A moment bootstrap for the extended Hubbard model on the stub chain at n = 7/9

Spin-½ electrons move on an infinite one-dimensional lattice with sites A, B and C in each cell. Each cell's bonds, with the far end's cell offset in brackets, are of two types:
  α (backbone): A–B, B–A(1)
  β (stubs): A–C
Coordination numbers are 3 for A, 2 for B, and 1 for C.

  H = Σ_bonds [−t T_ij + V n_i n_j] + Σ_sites U d_i,

with T_ij = Σ_σ (c†_iσ c_jσ + h.c.), n_i = n_i↑ + n_i↓ and d_i = n_i↑ n_i↓. Here t = 1, V = 3 and U = 16. There are n = 7/9 electrons per site, or 7/3 per cell, and e is the ground-state energy per site. Which families of operators raise the lower bound on e most?

Bounds on e are rounded outwards (lower ones down, upper ones up). Gaps and percentages come from the rounded bounds.

For any operators O_a, the matrix ⟨O_a† O_b⟩ is positive semidefinite. The expectation values (moments) of a ground state averaged over the symmetries of H obey this. So the least energy of all symmetric moments that do, and that have the given density, is a lower bound, which a sum of squares certifies. Sites are named by position, so B1 is site B of cell 1. The equations of motion
  [c↑(A1), H] = −[c↑(B0) + c↑(B1) + c↑(C1)] + 16 n↓(A1) c↑(A1) + 3 [n(B0) + n(B1) + n(C1)] c↑(A1),
  [c↑(B0), H] = −[c↑(A0) + c↑(A1)] + 16 n↓(B0) c↑(B0) + 3 [n(A0) + n(A1)] c↑(B0),
  [c↑(C0), H] = −c↑(A0) + 16 n↓(C0) c↑(C0) + 3 n(A0) c↑(C0)
suggest which O to try.

Positive density matrices on single bonds, kept throughout, give e ≥ 0.4775. At that optimum the amplitudes g = ⟨c†_i↑ c_j↑⟩ around site A have Σg² = 2 × 0.259² + 0.167² ≈ 0.162, within Pauli's limit ⟨n↑⟩(1 − ⟨n↑⟩) = 0.247 × 0.753 ≈ 0.186. Operators are taken from windows: those of radius 0 to 4, counted in bonds, around the site C0 hold 1, 2, 4, 6 and 10 sites. Taking as O every c_i and c†_i in the largest window gains nothing at this precision. That optimum has Σg² = 2 × 0.259² + 0.167² ≈ 0.162. The site is empty, spin up, spin down or doubly occupied with probabilities 0.528, 0.2255, 0.2255 and 0.021, for which Cauchy–Schwarz allows 0.2255(√0.528 + √0.021)² ≈ 0.171. Adding b_iσ = (2n_i,−σ − 1)c_iσ gives 0.5629. With windows of radius 0, 1, 2, 3 and 4 this bound is 0.4775, 0.4775, 0.5269, 0.5606 and 0.5629.

Upper bounds come from trial states. Uncorrelated sites, filled at random so as to minimize just the on-site terms, have energy 49/27. A Hartree–Fock state in a tripled cell (local spins up to 0.49, a net spin of 0.16 per site, densities that differ by up to 0.82 on equivalent sites) gives e ≤ 0.8016. Matrix-product states of bond dimension 16, 40 and 100 give e ≤ 0.7280, 0.7266 and 0.7262. A gap is the distance from a lower bound to 0.7262, relative to the energy 49/27 − 0.7262 ≈ 1.0886 gained over the uncorrelated sites.

Each round now tries every remaining family and keeps the best. One-site operators fill the window of radius 4, and the others that of radius 3, which has 5 bonds. Here a pair i, j is a bond; a triple i, j, k is any three connected sites; l is two bonds from i; ñ_i = n_i − 1; S is the spin. Adjoints and all spin components are included. The 4-site ρ is the density matrix of the sites B0 A1 B1 C1. A ground state also has ⟨[H, O]⟩ = 0, which is tried for number-conserving O of low degree whose equation needs no new moments. Each entry is the rise of the rounded lower bound, in percent of the distance 0.1633 from 0.5629 to the upper bound, and 0 stands for anything under 0.05.
family | new moments at first | round 1 | round 2 | round 3 | round 4 | round 5 | round 6
{n_i, n_i², S_i, c†_i c_j} | 129 | 9.8 | 5.5 | 0 | 0.1 | 0 | 0
{c_i c_i, c_i c_j} | 41 | 0.3 | 2.0 | 0 | 0 | 0.1 | 0.1
ñ_i c_j | 83 | 10.8 | 1.7 | 3.9 | kept | kept | kept
S_i c_j | 94 | 42.1 | 15.1 | kept | kept | kept | kept
c†_i c_j c_j | 82 | 2.5 | 0.3 | 0.6 | 3.8 | 4.8 | kept
c†_i c_j c_k | 330 | 4.8 | 0.3 | 1.5 | 4.2 | kept | kept
c†_i c_l | 30 | 0 | 0 | 0 | 0 | 0 | 0
c_i c_l | 18 | 0 | 0 | 0 | 0 | 0 | 0
S_i c_l | 107 | 9.8 | 0.6 | 1.3 | 1.3 | 1.0 | 1.0
4-site ρ | 491 | 43.8 | kept | kept | kept | kept | kept
⟨[H, O]⟩ = 0 | 0 | no equations | 0 | 0.1 | 1.3 | 1.7 | 1.2
Once ñ_i c_j is in, the gain from c†_i c_j c_j grows from 0.6% to 3.8%. Once ñ_i c_j is in, the gain from c†_i c_j c_k grows from 1.5% to 4.2%. Most of what S_i c_l offered in round 1 is also supplied by 4-site ρ.

In the ladder each row adds to those above it. The last columns are some uncertified means at one optimum. Sums and limits use their unrounded values.
added | moments | largest matrix | seconds for this solve alone | lower bound | gap | d_i on A | d_i on B | T_ij on α | T_ij on β | S_i·S_j on β | Σg² | its Cauchy–Schwarz limit
bonds only | 26 | 4 | <0.1 | 0.4775 | 23% | 0.021 | 0.030 | 1.036 | 0.668 | −0.326 | 0.162 | 0.171
c_i | 40 | 10 | <0.1 | 0.4775 | 23% | 0.021 | 0.030 | 1.036 | 0.668 | −0.326 | 0.162 | 0.171
b_i | 75 | 20 | <0.1 | 0.5629 | 15% | 0.011 | 0.023 | 0.800 | 0.518 | −0.307 | 0.097 | 0.155
4-site ρ | 566 | 36 | 1 | 0.6344 | 8.4% | 0.008 | 0.017 | 0.762 | 0.295 | −0.092 | 0.078 | 0.152
S_i c_j | 640 | 36 | 1 | 0.6591 | 6.2% | 0.005 | 0.018 | 0.696 | 0.355 | −0.158 | 0.069 | 0.146
ñ_i c_j | 723 | 40 | 1 | 0.6655 | 5.6% | 0.005 | 0.018 | 0.677 | 0.368 | −0.171 | 0.066 | 0.146
c†_i c_j c_k | 1073 | 70 | 3 | 0.6724 | 4.9% | 0.005 | 0.019 | 0.654 | 0.370 | −0.169 | 0.062 | 0.144
c†_i c_j c_j | 1199 | 80 | 3 | 0.6803 | 4.2% | 0.004 | 0.020 | 0.648 | 0.365 | −0.162 | 0.061 | 0.144
⟨[H, O]⟩ = 0 | 1199 | 80 | 3 | 0.6823 | 4.0% | 0.005 | 0.019 | 0.625 | 0.345 | −0.154 | 0.056 | 0.142
all the others at once | 1491 | 90 | 4 | 0.6841 | 3.9% | 0.005 | 0.019 | 0.623 | 0.346 | −0.155 | 0.056 | 0.142
A spin with three neighbours has Σ_j S_i·S_j ≥ −1.25. In the row 'b_i', site A holds a spin with probability 0.419, which allows −0.524, yet the sum is −0.691. The later rows respect this to 0.01 at that site.

From the bound 0.6823 after round 6, leaving out ñ_i c_j costs 0.0167; S_i c_j costs 0.0113; b_i costs 0.0098; c†_i c_j c_k costs 0.0072; c†_i c_j c_j costs 0.0071; 4-site ρ costs 0.0049; c_i costs 0.0046; ⟨[H, O]⟩ = 0 costs 0.0020.

The gap 0.0421 of the best bound splits among the terms of H by the difference of their uncertified means:
term | coefficient per site | mean in the bound | in the best trial state | part of the gap
d_i on A | 16/3 | 0.0045 | 0.0042 | −0.002
d_i on B | 16/3 | 0.0194 | 0.0190 | −0.002
d_i on C | 16/3 | 0.0058 | 0.0055 | −0.002
T_ij on α bonds | −2/3 | 0.6225 | 0.5611 | 0.041
n_i n_j on α bonds | 2 | 0.3258 | 0.3329 | 0.014
T_ij on β bonds | −1/3 | 0.3456 | 0.3260 | 0.007
n_i n_j on β bonds | 1 | 0.4044 | 0.3902 | −0.014

Result: 0.6841 ≤ e ≤ 0.7262, a gap of 3.9%. The best mean-field energy found, 0.8016, is too high by 0.0754 to 0.1175.